Quantum Max Cut on a graph with 7 vertices and 13 edges

On 7 qubits, hᵢⱼ = (1 − SWAPᵢⱼ)/2 projects on a singlet. Bound the top eigenvalue λ of Σ hᵢⱼ over the 13 edges 1–2, 1–6, 1–7, 2–3, 2–5, 3–4, 3–6, 3–7, 4–5, 4–6, 5–6, 5–7, 6–7.

Bounds are rounded outwards (lower ones down, upper ones up). Percentages come from the printed bounds, and the share of λ that the matching achieves is rounded down.

Any state's score bounds λ from below. A maximum cut, {1,3,5} | {2,4,6,7}, misses 4–6, 6–7, and scores 11/2 as a product state. Singlets on the matching 1–7, 2–5, 3–4 leave 1/4 on the other edges, and score 3 + 10/4 = 5.5.

From above, a star of d edges has Σh ≤ (d+1)/2, so the positive parts of 2⟨h⟩ − 1 form a fractional matching. Its dual, yᵢ + yⱼ ≥ 1 with y = 1/2 on every vertex, gives λ ≤ (13 + 3.5)/2 = 8.25.

Squares of Hermitian operators are nonnegative, and expand by h² = h and {hᵢⱼ, hᵢₖ} = (hᵢⱼ + hᵢₖ − hⱼₖ)/2. Images are under (3 5).
  (6 − 3h₁₂ − 4h₁₆ − 2h₁₇)² = 36 − 18h₁₂ − 22h₁₆ − 13h₁₇ − 6h₂₆ − 3h₂₇ − 4h₆₇, weight 5
  (2 − (h₁₂ + h₂₃ + h₂₅))² = 4 − 2(h₁₂ + h₂₃ + h₂₅) − 0.5(h₁₃ + h₁₅ + h₃₅), weight 44
  (8 − 3(h₂₃ + h₃₆) − 4(h₃₄ + h₃₇))² = 64 − 22.5(h₂₃ + h₃₆) − 28(h₃₄ + h₃₇) − 6(h₂₄ + h₂₇ + h₄₆ + h₆₇) − 4.5h₂₆ − 8h₄₇, weight 4, 2 images
  (2 − (h₁₇ + h₃₇ + h₅₇ + h₆₇))² = 4 − 1.5(h₁₇ + h₃₇ + h₅₇ + h₆₇) − 0.5(h₁₃ + h₁₅ + h₁₆ + h₃₅ + h₃₆ + h₅₆), weight 44
  (3 − 2(h₁₆ + h₁₇ + h₆₇))² = 9 − 6(h₁₆ + h₁₇ + h₆₇), weight 8
  (3 − 2(h₃₄ + h₃₆ + h₄₆))² = 9 − 6(h₃₄ + h₃₆ + h₄₆), weight 11, 2 images
The weighted sum is ≥ 0, with constant 5×36 + 44×4 + 2×4×64 + 44×4 + 8×9 + 2×11×9 = 1314. Dropping non-edges, each coefficient of −h should reach 178:
  1–2: 5×18 + 44×2 = 178
  1–6: 5×22 + 44×0.5 + 8×6 = 180
  1–7: 5×13 + 44×1.5 + 8×6 = 179
  2–3, 2–5: 44×2 + 4×22.5 = 178
  3–4, 4–5: 4×28 + 11×6 = 178
  3–6, 5–6: 4×22.5 + 44×0.5 + 11×6 = 178
  3–7, 5–7: 4×28 + 44×1.5 = 178
  4–6: 2×4×6 + 2×11×6 = 180
  6–7: 5×4 + 2×4×6 + 44×1.5 + 8×6 = 182
So λ ≤ 1314/178 < 7.3821.

Diagonalization certifies 6.99146 ≤ λ ≤ 6.99147. Measured from the lower end, the stars are 18% off and these squares 5.6%. At level k of a hierarchy, a semidefinite program finds the best sum of squares of degree-k polynomials in Paulis or swaps:
  Pauli level 1 (16 moments): λ ≤ 10.0375, 44% off
  swap level 1 (81 moments): λ ≤ 7.0426, 0.73% off
  Pauli level 2 (81 moments): λ ≤ 7.0122, 0.30% off
  swap level 2 (141 moments, 0.7 s): λ ≤ 6.99147, <0.001% off

Uncertified ⟨h⟩ at swap level 1 (in brackets, the top eigenstate), for one edge of each symmetry class: 0.67 (0.64) on 1–2, 0.66 (0.74) on 1–6, 0.60 (0.60) on 1–7, 0.65 (0.63) on 2–3, 0.56 (0.58) on 3–4, 0.51 (0.61) on 3–6, 0.65 (0.62) on 3–7, 0.25 (0.09) on 4–6, 0.11 (0.02) on 6–7. The relaxation puts 7.635 on the 21 pairs within {1…7}, where a total spin ≥ 1/2 allows (7 − 1)(7 + 3)/8 = 7.5. That constraint alone gives 6.9954, closing 92% of the gap.

Total spin 7/2 scores 0. For each lower total spin S, the top eigenvalue, and its bound from swap level 1 with ⟨hS²⟩ = S(S+1)⟨h⟩ imposed:
  S = 5/2, irrep [6,1], dimension 7 − 1 = 6: x/2 ≈ 3.330, where x⁴ − 18x³ + 115x² − 306x + 287 = 0; bound 3.330
  S = 3/2, irrep [5,2], dimension 21 − 7 = 14: 5.654; bound 5.659
  S = 1/2, irrep [4,3], dimension 35 − 21 = 14: 6.991; bound 6.993
Only S = 1/2 has a bound reaching λ.

By the printed squares alone, the matching achieves 5.5/7.3821 ≥ 74.5% of λ.